Raising a lower bound with T1 and T2 operators, a few at a time: the valence electrons of arsine with its As–H2, As–H3 and As–H4 bonds stretched to 1.70 Å

Arsine (AsH₃, SMILES [AsH3]), with its As–H2, As–H3 and As–H4 bonds stretched from 1.50 to 1.70 Å. We keep 8 electrons in 7 localized RHF/def2-SVP orbitals, and freeze the other 28. Filled in the mean field: 1 = sp(As), 2 = σ(As–H3), 3 = σ(As–H2), 4 = σ(As–H4). Empty: 5 = σ*(As–H2), 6 = σ*(As–H3), 7 = σ*(As–H4).

Let a_p and b_p remove an up and a down electron from orbital p, and E_pq = a_p†a_q + b_p†b_q. Then H = Σ h_pq E_pq + ½ Σ (pq|rs) (E_pq E_rs − δ_qr E_ps) is defined by these rounded integrals, with h_pq = h_qp and (pq|rs) = (qp|rs) = (rs|pq). Any others are set to zero. That can drop small repulsion integrals, apart from their mean field, which we add to h. With that and the rounding, this H is only a model of the active space. Energies are in millihartree.
h11 = −2793, h22 = −2743, h33 = −2743, h44 = −2743, h55 = −2278, h66 = −2278, h77 = −2278, h12 = −143, h13 = −143, h14 = −143, h15 = −97, h16 = −97, h17 = −97, h23 = −82, h24 = −82, h25 = −39, h26 = −201, h27 = −39, h34 = −82, h35 = −201, h36 = −39, h37 = −39, h45 = −39, h46 = −39, h47 = −201, h56 = −10, h57 = −10, h67 = −10
(11|11) = 490, (11|22) = 299, (11|33) = 299, (11|44) = 299, (11|55) = 329, (11|66) = 329, (11|77) = 329, (22|22) = 527, (22|33) = 279, (22|44) = 279, (22|55) = 284, (22|66) = 461, (22|77) = 284, (33|33) = 527, (33|44) = 279, (33|55) = 461, (33|66) = 284, (33|77) = 284, (44|44) = 527, (44|55) = 284, (44|66) = 284, (44|77) = 461, (55|55) = 448, (55|66) = 290, (55|77) = 290, (66|66) = 448, (66|77) = 290, (77|77) = 448
(12|12) = 19, (13|13) = 19, (14|14) = 19, (15|15) = 41, (16|16) = 41, (17|17) = 41, (25|25) = 11, (26|26) = 123, (27|27) = 11, (35|35) = 123, (36|36) = 11, (37|37) = 11, (45|45) = 11, (46|46) = 11, (47|47) = 123, (56|56) = 13, (57|57) = 13, (67|67) = 13
(11|15) = −10, (11|16) = −10, (11|17) = −10, (11|26) = 69, (11|35) = 69, (11|47) = 69, (11|56) = −12, (11|57) = −12, (11|67) = −12, (22|12) = 31, (22|16) = 54, (22|23) = 11, (22|24) = 11, (22|26) = −78, (22|35) = 41, (22|36) = 20, (22|46) = 20, (22|47) = 41, (22|56) = 14, (22|67) = 14, (33|13) = 31, (33|15) = 54, (33|23) = 11, (33|25) = 20, (33|26) = 41, (33|34) = 11, (33|35) = −78, (33|45) = 20, (33|47) = 41, (33|56) = 14, (33|57) = 14, (44|14) = 31, (44|17) = 54, (44|24) = 11, (44|26) = 41, (44|27) = 20, (44|34) = 11, (44|35) = 41, (44|37) = 20, (44|47) = −78, (44|57) = 14, (44|67) = 14, (55|13) = 16, (55|15) = 32, (55|25) = 12, (55|26) = 45, (55|35) = −66, (55|45) = 12, (55|47) = 45, (66|12) = 16, (66|16) = 32, (66|26) = −66, (66|35) = 45, (66|36) = 12, (66|46) = 12, (66|47) = 45, (77|14) = 16, (77|17) = 32, (77|26) = 45, (77|27) = 12, (77|35) = 45, (77|37) = 12, (77|47) = −66
(12|16) = 25, (13|15) = 25, (14|17) = 25, (15|16) = −10, (15|17) = −10, (15|35) = −10, (16|17) = −10, (16|26) = −10, (17|47) = −10, (25|56) = 10, (26|35) = 15, (26|47) = 15, (27|67) = 10, (35|47) = 15, (36|56) = 10, (37|57) = 10, (45|57) = 10, (46|67) = 10

E₀ is the lowest energy of this finite-basis H for 8 electrons with total spin 0. ⟨H⟩ is linear in the moments γ_pq = ⟨E_pq⟩ and Γ(pq|rs) = ⟨E_pq E_rs⟩ − δ_qr γ_ps, the spin-free one- and two-electron reduced density matrices (RDMs). As H is real, we can take the state to be real, with γ_pq = γ_qp and Γ(pq|rs) = Γ(rs|pq) = Γ(qp|sr). Minimizing ⟨H⟩ over all values of the moments that meet a chosen set of necessary conditions is a semidefinite program, and gives a lower bound (the variational 2-RDM method, or bootstrap).

Our operators are the excitations E_pq, the triplet excitations M_pq = √6 b_p†a_q, the singlet pairs S_pq = b_q a_p + b_p a_q, the triplet pairs T_pq = √6 a_q a_p, the hole pairs S† and T†, and c_p = √2 a_p and c†. The square roots only clear fractions. Averaging a state over all directions of its spin leaves γ and Γ unchanged, so we always do so, for trial states too. Then γ and Γ determine the averages of our operators' products, through ⟨a_p†a_q⟩ = γ_pq/2, ⟨a_p†b_r†b_s a_q⟩ = [2Γ(pq|rs) + Γ(ps|rq)]/6 and ⟨a_p†a_r†a_s a_q⟩ = [Γ(pq|rs) − Γ(ps|rq)]/6, and the same with a and b exchanged.

The N-representability conditions that we impose are:
- Sum rules, two for the number of electrons and one for the total spin: Σ γ_pp = 8, Σ_r Γ(pq|rr) = 7γ_pq and Σ_r Γ(pr|rq) = −2γ_pq.
- The square O†O has ⟨O†O⟩ ≥ 0 for every real combination O of the operators in a chosen basis, so that their moment matrix ⟨A†B⟩ is positive semidefinite. It has a block for each type of operator, and the constant 1 counts as type E. Complete blocks give the P (S, T), Q (S†, T†) and G (E, M) conditions.

For a cubic operator O, the three-body terms cancel in the anticommutator {O†, O} = O†O + OO†, which we take as its square. So ⟨{O†, O}⟩ ≥ 0 is one more condition on the same moments (Erdahl). Cubic operators in the basis get blocks of their own, with entries ⟨{A†, B}⟩. The blocks Ec and Ma hold the products E_pq c_r (spin 1/2) and M_pq a_r (spin 3/2), and if complete they give the T2 condition. Sc and Ta hold S_pq c_r (spin 1/2) and T_pq a_r (spin 3/2), and give T1. Not all are independent, as S_pq c_r + S_qr c_p + S_rp c_q = 0.

This H is small enough to diagonalize, so we do that first. To make a trial state, we take the main kets of the exact lowest state, and optimize and round their amplitudes. This trial state, which we don't normalize, gives an upper bound. In its kets, pq creates the singlet pair a_p†b_q† + a_q†b_p†, and pp creates a_p†b_p†.
ψ = 500|11 22 33 44⟩ − 68|11 22 33 77⟩ − 68|11 22 44 55⟩ − 68|11 33 44 66⟩ − 16|22 33 44 55⟩ − 16|22 33 44 66⟩ − 16|22 33 44 77⟩ − 13|12 33 44 66⟩ − 13|13 22 44 55⟩ − 13|14 22 33 77⟩ + 9|11 22 55 77⟩ + 9|11 33 66 77⟩ + 9|11 44 55 66⟩ − 5|11 22 35 47⟩ − 5|11 26 33 47⟩ − 5|11 26 35 44⟩ + 5|22 33 44 56⟩ + 5|22 33 44 57⟩ + 5|22 33 44 67⟩ − 4|11 22 33 55⟩ − 4|11 22 33 66⟩ − 4|11 22 44 66⟩ − 4|11 22 44 77⟩ − 4|11 33 44 55⟩ − 4|11 33 44 77⟩ − 3|11 22 34 55⟩ − 3|11 22 34 77⟩ − 3|11 23 44 55⟩ − 3|11 23 44 66⟩ − 3|11 24 33 66⟩ − 3|11 24 33 77⟩ + 3|15 22 33 44⟩ + 3|16 22 33 44⟩ + 3|17 22 33 44⟩ + 2|11 22 33 47⟩ + 2|11 22 35 44⟩ + 2|11 26 33 44⟩ + 2|12 33 66 77⟩ + 2|12 44 55 66⟩ + 2|13 22 55 77⟩ + 2|13 44 55 66⟩ + 2|14 22 55 77⟩ + 2|14 33 66 77⟩ + 2|22 33 55 77⟩ + 2|22 33 66 77⟩ + 2|22 44 55 66⟩ + 2|22 44 55 77⟩ + 2|33 44 55 66⟩ + 2|33 44 66 77⟩ + |11 26 35 77⟩ + |11 26 47 55⟩ + |11 35 47 66⟩ − |11 55 66 77⟩ − |12 33 44 55⟩ − |12 33 44 77⟩ − |13 22 44 66⟩ − |13 22 44 77⟩ − |14 22 33 55⟩ − |14 22 33 66⟩ − |15 22 36 44⟩ − |15 22 37 44⟩ − |22 33 56 77⟩ − |22 44 55 67⟩ − |33 44 57 66⟩
Its energy is U ≈ −13209.459, and its correlation energy, counted from its first ket, is 58. The orbitals hold 1.99, 1.96, 1.96, 1.96, 0.04, 0.04 and 0.04 electrons, each rounded separately. By the gap we mean U minus the lower bound, and by a gain or loss a rise or fall of the lower bound. We also use E₀ to judge our progress and decide when to stop.

We start with every linear and quadratic operator in the basis. The bound is then −13213.12.

At each step we look for single operators or small groups that would rule out the current minimizer, and shortlist them, mainly by cheap estimates that use ψ. We try each candidate by solving again, and keep the one that raises the bound most per operator. Those that we show or work through are picked afterwards: the winner, and a sample that favours large gains and violations. Choices are made before rounding, and ties or very near ties are broken arbitrarily. Gains, losses and computed bounds follow from the rounded gaps, so a very small gain or loss shows as zero. Moments, matrix entries, weights and other diagnostics are each rounded from unrounded values, so they can disagree in the last digits, or show as zero when small. Numbers are computed in floating point unless they are called proved. Proved bounds are rounded outwards, and the windows between them come from the printed numbers, as do percentages. By the minimizer we mean the optimal moments, taken near their analytic centre if they aren't unique.

The dual solution is a certificate: it writes ⟨H⟩ as the bound plus nonnegative terms, such as weighted squares. A term's slack is its value in ψ, so the slacks add up to the gap and show where the bound, or ψ, falls short. In a tight certificate, an operator's square can therefore have a large weight only if the operator nearly annihilates ψ. A certificate's split into squares isn't unique, so squares that we quote in different places can come from different splits.

Step 1. The gap is 3.66. We try 25 candidates, and show 6.
Slack in each block or other part of the certificate, leaving out any that rounds to zero: E 1.15, M 0.62, S 0.83, S† 0.84, T† 0.22.
Gains from some candidates: M53a7, M63a5, M63a6, M73a5 and M73a7 → 0.09; M53a7, M73a5 and M73a7 → 0.05; M55a6, M55a7, M66a7, M75a7 and M76a7 → 0.07; S37c2, S45c2, S46c2 and S47c2 → 0.05; T13a7, T23a5, T23a6, T34a5 and T34a7 → 0.08; T23a5, T23a6, T23a7, T24a6 and T24a7 → 0.07.
A larger group can help where its members can't. So when progress is slow, we may also add many of a block's operators at once, and repeatedly drop those that the certificate needs least. Of the groups along the way that are small enough for one step (never over 14) and keep over 15% of the gain that the pruning starts with, we take the one that gains most per operator. Blocks that are hardly violated or lack fewer than four operators are left out. A dash means that the operators added gain too little to be worth pruning, or that pruning left no such group. In blocks Ec, Ma and Sc the pruning starts from only 64 of the missing operators.
block | lowest eigenvalue if complete | missing operators | gain from all | group left by pruning | its gain | per operator
Ec | −0.037 | 343 | 3.30 | – | – | –
Ma | −0.034 | 147 | 2.39 | M52a6, M54a7, M62a5, M63a5, M63a6, M64a6, M64a7, M72a6, M72a7, M73a5, M73a7, M74a5, M74a6 | 0.33 | 0.025
Sc | −0.039 | 147 | 2.52 | S11c5, S11c6, S11c7, S22c5, S22c6, S22c7, S33c5, S33c6, S33c7, S44c5, S44c6, S44c7 | 0.72 | 0.060
Ta | −0.026 | 35 | 0.52 | T13a6, T14a5, T14a6, T23a5, T23a6, T24a6, T24a7, T34a5, T34a6, T34a7 | 0.29 | 0.029
We keep S11c5, S11c6, S11c7, S22c5, S22c6, S22c7, S33c5, S33c6, S33c7, S44c5, S44c6 and S44c7.

Step 2. The gap is 2.937. We try 48 candidates, and show 4.
Terms with most slack, taking at most one from each block: the square of S11† + 0.12 S35† + 0.12 S26† + 0.12 S47† + … with weight 149 has 0.29; the square of E35 + 0.99 E26 + 0.99 E47 + 2.19 + … with weight 76 has 0.25.
Gains from some candidates: S33c1 → 0.017; S55c3 → 0.057; S57c6 → 0.049; S67c5 → 0.049.
We again add many operators at once and prune them. In blocks Ec, Ma and Sc the pruning starts from only 64 of the missing operators.
block | lowest eigenvalue if complete | missing operators | gain from all | group left by pruning | its gain | per operator
Ec | −0.028 | 343 | 2.576 | – | – | –
Ma | −0.032 | 147 | 1.669 | M52a5, M52a6, M54a7, M62a5, M63a5, M63a6, M64a6, M64a7, M72a6, M72a7, M73a5, M73a7, M74a5, M74a6 | 0.086 | 0.0061
Sc | −0.036 | 135 | 1.793 | S11c3, S11c4, S55c3, S66c2, S77c4 | 0.290 | 0.058
Ta | −0.022 | 35 | 0.212 | T13a6, T14a5, T14a6, T23a5, T23a6, T24a6, T24a7, T34a5, T34a6, T34a7 | 0.081 | 0.0081
We keep S11c3, S11c4, S55c3, S66c2 and S77c4.

In tables, O combines the new operators, and perhaps some already in the basis, so that its square has a negative average at the minimizer.

Step 3. The gap is 2.647. We try 48 candidates, and show 8.
Slack by part: E 0.78, M 0.42, S 0.27, S† 0.47, T† 0.19, Sc 0.52.
The minimizer has γ66 = 0.047 (0.043 in ψ) and γ77 = 0.047 (0.043 in ψ). For A = T15a6, B = T15a7 and C = T16a7,
⟨{A†, A}⟩ = 6 − 3γ11 − 3γ55 − 3γ66 + Γ(11|55) + Γ(11|66) − Γ(15|51) − Γ(16|61) + Γ(55|66) − Γ(56|65) = 0.015
⟨{A†, B}⟩ = −3γ67 + Γ(11|67) − Γ(16|71) + Γ(55|67) − Γ(56|75) = 0.011, ⟨{B†, B}⟩ = 6 − 3γ11 − 3γ55 − 3γ77 + Γ(11|55) + Γ(11|77) − Γ(15|51) − Γ(17|71) + Γ(55|77) − Γ(57|75) = 0.014
⟨{A†, C}⟩ = 3γ57 − Γ(11|57) + Γ(15|71) + Γ(56|67) − Γ(57|66) = −0.012, ⟨{B†, C}⟩ = −3γ56 + Γ(11|56) − Γ(15|61) + Γ(56|77) − Γ(57|76) = 0.011, ⟨{C†, C}⟩ = 6 − 3γ11 − 3γ66 − 3γ77 + Γ(11|66) + Γ(11|77) − Γ(16|61) − Γ(17|71) + Γ(66|77) − Γ(67|76) = 0.015
So O = A − B + C has ⟨{O†, O}⟩ = −0.024, against 0.024 in ψ.
Adding T15a6, T15a7 and T16a7 gains 0.004, though none of them helps alone.
Other candidates:
add | O | ⟨{O†, O}⟩ | in ψ | gain
M55a6, M65a6, M66a7 | M55a6 + M65a6 + 0.8 M66a7 | −0.010 | 0.012 | 0.005
S11c2 | S22c6 + 0.8 S66c2 − 0.3 S11c6 + 0.06 S22c5 + 0.06 S22c7 + 0.03 S11c2 | −0.00067 | 0.0090 | 0.056
S25c4, S26c4, S27c4 | S26c4 + S27c4 + 0.3 S25c4 | −0.0061 | 0.021 | 0.047
S34c5, S37c4, S45c3 | S34c5 − S37c4 + 0.9 S45c3 − 0.6 S77c4 + 0.1 S33c7 − 0.02 S11c4 | −0.0043 | 0.016 | 0.043
S35c4, S37c4 | S35c4 + S37c4 + 0.5 S77c4 − 0.1 S33c7 + 0.02 S11c4 | −0.0044 | 0.016 | 0.033
S57c6 | S22c6 − 0.3 S11c6 + 0.3 S66c2 + 0.06 S22c5 + 0.06 S22c7 + 0.03 S57c6 | −0.0015 | 0.0085 | 0.063
T14a6, T24a6, T24a7 | T24a6 + 0.8 T24a7 − 0.2 T14a6 | −0.0071 | 0.0092 | 0.006
We keep S57c6, which takes three electrons from σ*(As–H2), σ*(As–H3) and σ*(As–H4).

Step 4. The gap is 2.584. We try 48 candidates, and show 7.
The minimizer has γ77 = 0.047 (0.043 in ψ) and Γ(17|44) = 0.018 (0.022 in ψ; coefficient 108 in ⟨H⟩, counting every term with this moment). For A = S17c4, B = S77c4 and C = S11c4,
⟨{A†, A}⟩ = 4 − 2γ11 − 2γ44 − 2γ77 + Γ(11|44) + 2Γ(11|77) + 2Γ(17|71) + Γ(44|77) = 0.0032
⟨{A†, B}⟩ = −4γ17 + 2Γ(17|44) + 4Γ(17|77) = −0.0088, ⟨{B†, B}⟩ = 8 − 4γ44 − 8γ77 + 4Γ(44|77) + 4Γ(77|77) = 0.0198
⟨{A†, C}⟩ = −4γ17 + 4Γ(11|17) + 2Γ(17|44) = 0.04, ⟨{B†, C}⟩ = 4Γ(17|17) = −0.30, ⟨{C†, C}⟩ = 8 − 8γ11 − 4γ44 + 4Γ(11|11) + 4Γ(11|44) = 7.79
So O = A + 0.7B + 0.02C has ⟨{O†, O}⟩ = −0.0031, against 0.0078 in ψ.
Adding S17c4 gains 0.018.
Other candidates:
add | O | ⟨{O†, O}⟩ | in ψ | gain
M66a7, M73a7, M76a7 | M76a7 + 0.9 M66a7 + 0.7 M73a7 | −0.0093 | 0.0092 | 0.005
S11c2 | S22c6 + 0.7 S66c2 − 0.3 S11c6 + 0.06 S22c5 + 0.06 S22c7 + 0.03 S11c2 | −0.00068 | 0.0082 | 0.053
S15c3 | S15c3 + 0.7 S55c3 + 0.02 S11c3 | −0.0032 | 0.0079 | 0.018
S35c4, S37c4 | S35c4 + S37c4 + 0.6 S77c4 + 0.3 S44c7 − 0.1 S33c7 + 0.02 S11c4 | −0.0069 | 0.017 | 0.036
S45c3, S47c3 | S45c3 + S47c3 + 0.6 S55c3 + 0.3 S33c5 − 0.1 S44c5 + 0.02 S11c3 | −0.0069 | 0.018 | 0.036
T34a5, T34a6, T34a7 | T34a5 + T34a7 + 0.2 T34a6 | −0.0083 | 0.020 | 0.006
We keep S11c2, which takes three electrons from sp(As) and σ(As–H3). To see why S66c2 and S11c2 go together, note that S66c2|22 33 44 66⟩ = S11c2|11 22 33 44⟩. These kets have amplitudes −16 and 500 in ψ, so they cancel in S66c2 + 0.032 S11c2. Its square averages to 0.0085 in ψ, against 0.016 for S66c2 alone.

Step 5. The gap is 2.531. We try 48 candidates, and show 6.
The minimizer has γ67 = −0.005 (−0.001 in ψ; coefficient −20 in ⟨H⟩) and Γ(66|77) = 0.014 (0.002 in ψ). For A = M66a7, B = M76a7 and C = M73a7,
⟨{A†, A}⟩ = 3γ66 − 3Γ(66|66) − Γ(66|77) − 2Γ(67|76) = 0.006
⟨{A†, B}⟩ = 3γ67 − 3Γ(66|67) − 3Γ(67|77) = −0.0071, ⟨{B†, B}⟩ = 3γ77 − Γ(66|77) − 2Γ(67|76) − 3Γ(77|77) = 0.006
⟨{A†, C}⟩ = −2Γ(36|67) − Γ(37|66) = −0.0036, ⟨{B†, C}⟩ = −Γ(36|77) − 2Γ(37|76) = −0.0039, ⟨{C†, C}⟩ = 3γ77 − Γ(33|77) − 2Γ(37|73) − 3Γ(77|77) = 0.006
So O = A + B + 0.7C has ⟨{O†, O}⟩ = −0.010, against 0.010 in ψ.
Adding M66a7, M73a7 and M76a7 gains 0.004, though none of them helps alone.
Other candidates:
add | O | ⟨{O†, O}⟩ | in ψ | gain
S16c2 | S16c2 + 0.7 S66c2 + 0.3 S22c6 + 0.02 S11c2 | −0.0049 | 0.0065 | 0.016
S16c2, S57c1, S66c1 | S16c2 + S66c2 − 0.3 S57c1 − 0.2 S66c1 + 0.03 S11c2 | −0.011 | 0.0082 | 0.044
S17c4 | S17c4 + 0.7 S77c4 + 0.02 S11c4 | −0.0031 | 0.0078 | 0.018
S56c7 | (no short one found with round coefficients and a sizeable violation) | – | – | 0.040
T14a5, T34a5, T34a7 | T34a5 + 0.8 T34a7 − 0.2 T14a5 | −0.0078 | 0.0092 | 0.006
We keep S56c7, which takes three electrons from σ*(As–H2), σ*(As–H3) and σ*(As–H4).

Step 6. The gap is 2.491. We try 52 candidates, and show 5.
Gains from some candidates: M55a6, M64a6 and M65a6 → 0.003; S16c2 → 0.017; S25c3 and S36c2 → 0.037; S56c1 → 0.003; S67c1 → 0.003.
We again add many operators at once and prune them. In blocks Ec, Ma and Sc the pruning starts from only 64 of the missing operators.
block | lowest eigenvalue if complete | missing operators | gain from all | group left by pruning | its gain | per operator
Ec | −0.022 | 343 | 2.130 | – | – | –
Ma | −0.024 | 147 | 1.302 | – | – | –
Sc | −0.028 | 127 | 1.347 | S15c3, S16c2, S17c4, S25c3, S26c3, S33c1, S44c1, S45c3, S46c2, S47c2, S47c3 | 0.322 | 0.029
Ta | −0.017 | 35 | 0.174 | T13a6, T13a7, T14a5, T14a6, T23a5, T23a6, T24a6, T24a7, T34a5, T34a7 | 0.059 | 0.0059
We keep S15c3, S16c2, S17c4, S25c3, S26c3, S33c1, S44c1, S45c3, S46c2, S47c2 and S47c3.

Step 7. The gap is 2.169. We try 48 candidates, and show 4.
Terms with most slack: the square of S22c6 − 0.69 S44c7 + 0.48 S66c2 − 0.35 S77c4 + … with weight 33 has 0.27; the square of S11† + 0.15 S33† + 0.14 S22† + 0.13 S44† + … with weight 152 has 0.19; the square of E26 + 0.98 E35 + 0.97 E47 + 1 + … with weight 87 has 0.17.
Gains from some candidates: S22c1 → 0.037; S33c4 → 0.016; S46c3 → 0.020; T14a5, T34a5 and T34a7 → 0.006.
We again add many operators at once and prune them. In blocks Ec, Ma and Sc the pruning starts from only 64 of the missing operators.
block | lowest eigenvalue if complete | missing operators | gain from all | group left by pruning | its gain | per operator
Ec | −0.023 | 343 | 1.808 | – | – | –
Ma | −0.024 | 147 | 1.020 | – | – | –
Sc | −0.023 | 116 | 1.025 | S22c1, S36c2, S77c2, S77c3 | 0.121 | 0.030
Ta | −0.017 | 35 | 0.159 | T14a6, T23a5, T23a6, T24a6, T24a7, T34a5, T34a6, T34a7 | 0.028 | 0.0035
We keep S22c1, which takes three electrons from sp(As) and σ(As–H3).

At step 3 we also tried adding many operators at once and pruning them, but got no better small group. With 32 operators added, the bound is −13211.591 and the gap is 2.132. We stop here to keep the program small.

Gains from completing one block: Ma → 0.996; Sc → 0.988; Ta → 0.153.
Completing every cubic block would leave a gap of 0.356.

Call an orbital full if it holds over 1.5 electrons in ψ, empty if under 0.5, and otherwise half-full. This is what the bound loses when a whole class of operators is taken out of the basis, leaving aside the constant and any linear operators:
block | takes electrons from | puts them into | operators | loss
Sc | full, full, full | – | 6 | 0.306
Sc | empty, full, full | – | 21 | 1.53
Sc | empty, empty, full | – | 3 | 0.551
Sc | empty, empty, empty | – | 2 | 0.069

A cheaper search takes the candidate with the highest score per operator at each step, without trying the others. Let −v be the lowest eigenvalue that the candidate's block would have at the minimizer, and s the average in ψ of that eigenvector's square. To offset the factors √6, we divide the violations in blocks Ma and Ta by 1.5 before comparing them. From the same start, each score picks up to 17 operators, and stops sooner if it finds no candidate that fits. These are its picks, and the gap after each:
By the violation v: S25c4, S26c4 and S27c4 → 3.63; S35c4, S36c4 and S37c4 → 3.56; S25c3 and S26c3 → 3.51; S55c4, S66c4, S77c1 and S77c4 → 3.39; S17c4 → 3.34; S11c4 → 3.23; S35c7 → 3.19; S26c7 → 3.16; S23c4 → 3.14.
By the relative violation v/(v + s): M55a6 and M65a6 → 3.64; M66a7 → 3.62; M76a7 → 3.59; M62a6 → 3.59; M32a5 → 3.57; M23a5 → 3.55; M53a5 → 3.53; M63a5 → 3.53; M63a6 → 3.50; M52a6 → 3.49; M73a5 → 3.48; M13a5 → 3.46; M73a7 → 3.42; M43a5 → 3.41; M34a5 → 3.39; M55a7 → 3.36.
By their product v²/(v + s): M55a6, M55a7, M65a6 and M75a7 → 3.59; S55c1, S55c3, S66c3 and S77c3 → 3.52; S15c3 → 3.47; S11c3 → 3.39; M62a7, M72a6 and M72a7 → 3.35; S45c3 and S47c3 → 3.32; S47c5 → 3.30; S33c5 → 3.24.
The search above, which also added many operators at once and pruned them, left 2.647 after 17 operators.

The sum-of-squares certificate for the conditions that we chose, rounded to rational numbers and verified in exact arithmetic, proves E₀ ≥ −13211.592. These are some of its main squares:
weight | operator | slack
235 | E35 + 0.14 E53 − 0.07 E77 + 0.34 + … | 0.10
226 | E26 + 0.14 E62 + 0.07 E36 + 0.32 + … | 0.10
222 | E47 + 0.14 E74 + 0.07 E37 + 0.32 + … | 0.09
47 | M47 + 0.54 M44 + 0.36 M77 + 0.16 M22 + … | 0.08
36 | S44c7 + 0.54 S77c4 − 0.49 S22c6 − 0.48 S33c5 + … | 0.26
27 | S33c5 − 0.91 S22c6 + 0.54 S55c3 − 0.38 S66c2 + … | 0.25
Note that E47|11 22 33 77⟩ = E74|11 22 33 44⟩. These kets have amplitudes −68 and 500 in ψ, so they cancel in E47 + 0.14 E74. Its square averages to 0.0032 in ψ, against 0.039 for E47 alone.
Since S44c7 takes an electron from the nearly empty σ*(As–H4), and its adjoint puts an electron into the nearly full σ(As–H4), both nearly annihilate ψ, and its square averages to only 0.012 there.
Since S33c5 takes an electron from the nearly empty σ*(As–H2), and its adjoint puts an electron into the nearly full σ(As–H2), both nearly annihilate ψ, and its square averages to only 0.012 there.

With the trial state, we have proved −13211.592 ≤ E₀ ≤ −13209.458, a window of 2.134, or 3.7% of ψ's correlation energy. Our earlier diagonalization gave E₀ ≈ −13209.774, so the lower bound is off by 1.818 and the upper by 0.316.